Electron capture from hydrogen (n = 4) into C⁵⁺ (n = 18)

An electron in ℝ³ has H = −½Δ − 6/r_A − 1/r_B in atomic units, with A and B fixed R apart. In ξ = (r_A+r_B)/R and η = (r_B−r_A)/R, the level 19vσ of CH⁶⁺ has axial angular momentum m = 0, 2 nodes in ξ and 16 nodes in η, and 20wσ has one more in η (the names are those of the united atom). How close do their energies E come for 150 ≤ R ≤ 220?

Bounds are rounded outwards (lower ones down, upper ones up). Percentages and the tables' bounds on the gap come from the printed numbers.

A's n = 18 parabolic state with n₁ = 2, n₂ = 15 has E ≈ −1/18 − 1/R − 117/(2R²) − 6219/(2R³), and B's n = 4 state with n₂ = 1 has E ≈ −1/32 − 6/R + 36/R² + 432/R³. To order 1/R these uncertified curves meet at 5/(7/288) = 206, and with all their terms at 180. Their combinations have 15 + 1 = 16 or 17 nodes in η.

With E = −2p²/R², 2r_Ar_B(H−E) is the sum of X = −∂(ξ²−1)∂ + p²(ξ²−1) − 7Rξ on ξ > 1 and Y = −∂(1−η²)∂ + p²(1−η²) − 5Rη on |η| < 1. Both levels use X's third eigenvalue α, with Y's 17th or 18th β. Those never coincide, so 19vσ and 20wσ can't cross. As α + β grows with p and vanishes at a level, the level is above a trial energy exactly when α + β > 0 there. On Laguerre and Legendre series, X and Y are diagonal plus a sum of squares. Dropping the squares beyond a cut gives exact floors under α and β, and zeroing the coefficients beyond it gives ceilings.
At R = 178.6764 and p = 31.9065, 19vσ has α ≤ −1028.4469 and β ≤ 1028.4467, so α + β ≤ −0.0002, and 20wσ has α ≥ −1028.4470 and β ≥ 1028.4472, so α + β ≥ 0.0002. In Y, 1018(1−η²) − 893.4η crests at η = −0.44 with the value 1214.0, 185.6 above 19vσ's β ≈ 1028.4, so the electron has to tunnel from B to A.

At 178.6764, cuts at N Laguerre and L Legendre terms give:
N | L | 19vσ | 20wσ | apart by at least | time
5 | 42 | [−0.0742, −0.0637] | [−0.0715, −0.0622] | overlap | 40 ms
6 | 46 | [−0.06426, −0.06377] | [−0.06386, −0.06361] | overlap | 50 ms
6 | 50 | [−0.063851, −0.063772] | [−0.063813, −0.063771] | overlap | 60 ms
7 | 54 | [−0.0637771, −0.0637754] | [−0.0637762, −0.0637754] | overlap | 60 ms
8 | 54 | [−0.063775581, −0.063775537] | [−0.063775517, −0.063775474] | 0.00000002 | 60 ms
10 | 58 | [−0.0637755431, −0.0637755430] | [−0.0637754805, −0.0637754804] | 0.0000000625 | 60 ms

From 150 to 220 the two trade places. The last column has each one's probability (uncertified) of being on B's side of the crest in Y's potential.
R | 19vσ | 20wσ | gap ≤ | on B
150 | [−0.0699, −0.0698] | [−0.0664, −0.0663] | 0.0036 | >0.99, <0.01
178.675 | [−0.06377577, −0.06377576] | [−0.06377560, −0.06377559] | 1.8×10⁻⁷ | 0.96, 0.04
178.676 | [−0.063775600, −0.063775599] | [−0.063775523, −0.063775522] | 7.8×10⁻⁸ | 0.79, 0.21
178.6764 | [−0.06377554304, −0.06377554303] | [−0.06377548045, −0.06377548044] | 6.26×10⁻⁸ | 0.51, 0.49
178.6768 | [−0.063775501, −0.063775500] | [−0.063775425, −0.063775424] | 7.7×10⁻⁸ | 0.22, 0.78
178.6775 | [−0.06377545, −0.06377544] | [−0.06377531, −0.06377530] | 1.5×10⁻⁷ | 0.06, 0.94
220 | [−0.0617, −0.0616] | [−0.0579, −0.0578] | 0.0039 | <0.01, >0.99

A table says nothing between its rows, but the product RE falls as R grows, by the virial theorem. So on a stretch [x, y] the gap is at least (y × 20wσ's floor at y − x × 19vσ's ceiling at x)/y. For instance,
on [208, 220], (208×0.0621 − 220×0.0579)/220 ≥ 0.000812;
on [199, 208], (199×0.0625 − 208×0.0593)/208 ≥ 0.000495;
on [192.8, 199], (192.8×0.0629 − 199×0.0606)/199 ≥ 0.000340;
on [178.676416, 178.676492], (178.676416×0.063775541 − 178.676492×0.063775469)/178.676492 ≥ 4.48×10⁻⁸;
on [178.67634, 178.676416], (178.67634×0.06377555 − 178.676416×0.063775479)/178.676416 ≥ 4.38×10⁻⁸;
on [178.676259, 178.67634], (178.676259×0.063775561 − 178.67634×0.063775488)/178.67634 ≥ 4.40×10⁻⁸;
on [157.7, 164.4], (157.7×0.0679 − 164.4×0.0649)/164.4 ≥ 0.000232;
on [150, 157.7], (150×0.0698 − 157.7×0.0656)/157.7 ≥ 0.000791.
74 stretches prove a gap of at least 4.00×10⁻⁸, 101 stretches (5.9 s) prove 5.80×10⁻⁸, and 149 stretches (9.1 s) prove 6.15×10⁻⁸. So the least gap is in [6.15×10⁻⁸, 6.26×10⁻⁸], which fixes it to 1.8%; its top end is 0.00020% of hydrogen's n = 4 binding energy.

The slopes of the two series differ by 5/R² − 189/R³ − 10625/R⁴ = 0.000113 at R = 179. With that, Landau–Zener theory (no bound) gives even odds of capture in one passage at the radial speed π(6.26×10⁻⁸)²/(2 ln 2 × 0.000113) = 7.9×10⁻¹¹.